Barta's bound for the Heisenberg model on a 10-site fragment of the simple cubic lattice

For 10 spins 1/2, H = Σ Sᵢ·Sⱼ over 13 bonds: 1–2, 1–4, 2–3, 2–5, 2–7, 3–6, 4–5, 5–6, 5–8, 7–8, 7–9, 8–10, 9–10. Bound the lowest energy E with total Sᶻ = 0, and the step from E to the lowest energy with Sᶻ = 1.

Bounds are rounded outwards (lower ones down, upper ones up) unless marked “about”. Errors and the step's range come from the printed bounds.

Rotating the sublattice {1,3,5,7,10} by π about z (Marshall) makes every exchange element −1/2, so E ≥ min Hψ/ψ for any ψ > 0 on the 252 configurations with 5 spins down. By Lieb–Mattis the ground state has spin (5 − 5)/2 = 0, so E is its energy. If a counts antiparallel bonds, ψ = 1 has Hψ/ψ = 3.25 − a. As a is at most 13 and averages 13×2×5×5/(10×9) = 65/9, −9.75 ≤ E ≤ −3.972.

Take ψ = tᵃ with t = 1.3. Exchanging an antiparallel bond's spins adds −½t^(the change in a) to the diagonal energy. The worst configuration at each a:
a | configurations | down spins of the worst | Hψ/ψ
13 | 2 | {2,4,6,8,9} | −3.25 − ½(3t⁻² + 2t⁻³ + 5t⁻⁴ + 2t⁻⁵ + t⁻⁶) ≥ −5.841
11 | 8 | {1,3,5,8,9} | −2.25 − ½(1 + 2t⁻¹ + 8t⁻²) ≥ −5.887
10 | 4 | {1,3,5,7,8} | −1.75 − ½(t³ + t + 4t⁻² + t⁻³ + 3t⁻⁴) ≥ −5.435
9 | 40 | {3,4,5,8,9} | −1.25 − ½(2t² + 3 + 2t⁻¹ + 2t⁻²) ≥ −5.801
8 | 48 | {2,4,5,6,9} | −0.75 − ½(t⁵ + 3 + 2t⁻¹ + 2t⁻²) ≥ −5.468
7 | 68 | {4,5,6,8,9} | −0.25 − ½(t⁶ + 2t² + 1 + 2t⁻¹ + t⁻²) ≥ −5.919
6 | 48 | {1,2,3,7,8} | 0.25 − ½(t⁴ + t³ + 2t² + 2t) ≥ −5.267
5 | 22 | {1,2,3,7,9} | 0.75 − ½(t⁶ + t⁴ + 3t²) ≥ −5.627
4 | 12 | {1…5} | 1.25 − ½(t⁵ + t³ + 2) ≥ −2.705
So E ≥ −5.919. Raising t worsens the row a = 7, and lowering it a = 11. Numerically, those values of a hold 7.6% and 24% of the true state's weight.

For comparison, H is the sum of the stars of 2, 3 and 4 bonds around {1,3,5,7,10}, with the minima −(2 + 2)/4, −(3 + 2)/4 and −(4 + 2)/4, so E ≥ −3×1 − 1.25 − 1.5 = −5.75.

The eigenvector certifies −5.38674 ≤ E ≤ −5.38673. Barta's and Rayleigh's bounds, each optimized, with parameters counted after symmetry and errors relative to that upper end:
  tᵃ (1 parameter): −5.895 (9.4%) and −5.132 (4.7%)
  a factor per bond (7 parameters): −5.638 (4.7%) and −5.270 (2.2%)
  + pairs at distance 2 (13 parameters): −5.496 (2.0%) and −5.3791 (0.14%)
  + all pairs (14 parameters): −5.488 (1.9%) and −5.3806 (0.11%)
Rayleigh's best t is about 1.450, and at its unrounded value Barta's bound is about −9.3.

With 4 spins down, such functions give [−4.845, −4.682]. So by them alone the singlet–triplet gap lies between −4.845 + 5.3806 = 0.5356 and −4.682 + 5.488 = 0.806. That sector's eigenvector certifies [−4.69433, −4.69432], and the two eigenvectors narrow the difference to [0.6924, 0.69242].